13 spin-polarized electrons in a two-dimensional parabolic dot

N = 13 spin-polarized electrons have H = Σ½(pᵢ² + rᵢ²) + ΣV(rᵢⱼ) on ℝ², in oscillator units, with V = 4/r for each of 78 pair distances r. The ratio of the oscillator length to the effective Bohr radius is thus 4. E is the ground-state energy.

Bounds are rounded outwards (lower ones down, upper ones up), and the constants in the Onsager bound in the safe direction. Gaps come from the printed numbers.

Filling shells gives 1 × 1 + 2 × 2 + 3 × 3 + 4 × 4 + 3 × 5 = 45 for V = 0, of which 44 is internal. Keeping fractions x of the internal kinetic energy and y of the trap leaves 44√(xy).

Tangent: convexity in r² gives 1/r ≥ 3/(2 × 4.05) − r²/(2 × 4.05³). Over 78 pairs that uses 13 × 4/4.05³ = 0.78278 of the trap, so E ≥ 1 + 44√0.21722 + 468/4.05, at least 137.06.

Pairs: give them 0.3 of the kinetic energy and 0.86 of the trap, as 0.6p²/13 + 0.86r²/26 + 4/r each. Its levels are certified to be at least 1.5992 in odd states. So E ≥ 1 + 44√(0.7 × 0.14) + 78 × 1.5992 ≥ 139.51. Giving them everything, as Hall and Post do, yields 137.61.

Onsager: centre a countercharge 13 on the centre of mass, ρ = 0, with surface density ∝ √(5.35² − ρ²). In the plane its potential is at least 9.75π(1 − ρ²/57.245)/5.35, and its self-energy is 50.7π/5.35. Spreading each electron on a sphere of radius 5.35/√39 costs at most √39/5.35. As field energy is positive, ΣV + 0.800117 × ½Σρᵢ² ≥ 4 × (44.6575 − 15.1748) up to rounding, so E ≥ 1 + 44√0.199883 + 117.9308, at least 138.60.

From above, average the C(5, 3) determinants of least quanta at internal frequency Ω. By relative quanta q, with 1/r in units of √(πΩ/2):
q | pairs | ⟨1/r⟩ | product
1 | 1067/32 | 1/2 | 16.672
3 | 883/32 | 3/8 | 10.348
5 | 441/32 | 5/16 | 4.307
7 | 105/32 | 35/128 | 0.897
The sum is 32.224, so the energy is 1 + 22(Ω + 1/Ω) + 161.547√Ω, and Ω = 0.38 gives E ≤ 166.84.

Relative to the shift 166.84 − 45, the gaps are 24% for the tangent, 22% for pairs and 23% for Onsager, so 139.51 ≤ E ≤ 166.84.

For other N:
N | free | tangent point | tangent bound | radius | Onsager | Ω | upper
6 | 14 | 3.2 | 35.84 | 4.35 | 31.66 | 0.45 | 41.71
12 | 40 | 3.95 | 119.59 | 5.25 | 119.47 | 0.39 | 144.99
14 | 50 | 4.1 | 155.38 | 5.45 | 158.84 | 0.37 | 189.78
26 | 126 | 5 | 442.23 | 6.55 | 489.10 | 0.33 | 556.30